One electron on the bare nuclei of chloramine

The 4 nuclei of H₂ClN are fixed by this idealized Z-matrix, in bohr and degrees:
N1
Cl2 N1 3.35
H3 N1 1.95 Cl2 110
H4 N1 1.95 Cl2 110 H3 115
One nonrelativistic electron in ℝ³ has H = −½Δ − Σ Zᵢ/rᵢ in atomic units. We enclose the deepest levels of this ion, H₂ClN²⁵⁺.

Bounds are rounded outwards (lower ones down, upper ones up). Percentages come from the printed numbers.

Near a nucleus Z, the other 3 attract by Φ + U₁ + U₂ + …, where the multipole Uₗ has the angular mean square (Mₗrˡ)²/(2l+1), so M₁ is the field. Its 1s level should be near e = −Z²/2 − Φ. Distances are shown rounded, but all sums use them unrounded.
Cl2: Φ = 7/3.35 + 2×1/4.42 ≈ 2.543, so e ≈ −147.043. The fields, 0.62 from N1, 0.051 from H3 and 0.051 from H4, combine to M₁ = 0.717; M₂ = 0.204 and M₃ = 0.058.

Cutting space into disjoint balls and their exterior, with Neumann conditions, lowers every level. For a nucleus alone in a ball of radius d, the slopes of hydrogen's regular s and p solutions at Zd give floors, in units of Z²: Cl (d = 0.9) has its first two levels above −0.501×289 and −0.126×289; N (d = 0.7) has no level under −0.508×49; H (d = 0.6) has no level under −2.557. In Cl2's ball the others attract by at most Σ Z/(distance − 0.9) ≈ 7/2.45 + 2×1/3.52, which rounds up to 3.5. The exterior's potential is harmonic, so it is lowest on some ball's surface. For each ball, here are that attraction, the floors under its first two levels, and the floor under the potential on its surface.
ball | others | first | second | surface
N1 | 8.1 | −33.0 | – | −18.1
Cl2 | 3.5 | −148.3 | −40.0 | −22.4
H3 (the worst H) | 10.1 | −12.7 | – | −11.8
So at most one level lies under ρ = −40, set by Cl2's second level, and the ground energy is at least −148.3, against −338 for the united atom. The balls tried give no ρ a full hartree above the 1s levels of N, so those aren't enclosed.

With that count, Temple's lower bound lies about σ²/(−40 − e) under the energy of a trial function with variance σ². A plain 1s has σ² ≈ M₁²/Z² + 9M₂²/2Z⁴ + 45M₃²/Z⁶. The factor 1 + Σ Uₗ(1/(lZ²) + r/((l+1)Z)), over l ≤ L, cancels those multipoles and gains about 9M₁²/4Z⁴ + 15M₂²/2Z⁶ + 525M₃²/8Z⁸.
Cl2: σ² ≈ 0.717²/289 + 0.204²/18560 + 0.058²/536390 ≈ 0.0018, and with every remainder bounded it is at most 0.0018, costing 0.0018/107 = 1.7×10⁻⁵. Polarizing gains 1.4×10⁻⁵ + 1.3×10⁻⁸ + 3.2×10⁻¹¹, and leaves σ² ≤ 2.4×10⁻⁶, 8.2×10⁻⁹, 1.5×10⁻⁹ for L = 1, 2, 3.

Temple's and Ritz's bounds take 80 ms of interval arithmetic. The table has the level's enclosure without polarization, its widths before rounding as L grows, and the best enclosure.
level | near | L=0 | widths at L=1, 2, 3 | best | width/Φ
1 | Cl2 | [−147.042556, −147.042538] | 2×10⁻⁸, 9×10⁻¹¹, 2×10⁻¹¹ | [−147.042552517, −147.042552516] | 4×10⁻⁸%

To more digits Cl2's e is in [−147.0425387, −147.0425386], so level 1 lies between 1.38×10⁻⁵ and 1.40×10⁻⁵ below it. The balls' −148.3 was 0.86% too low.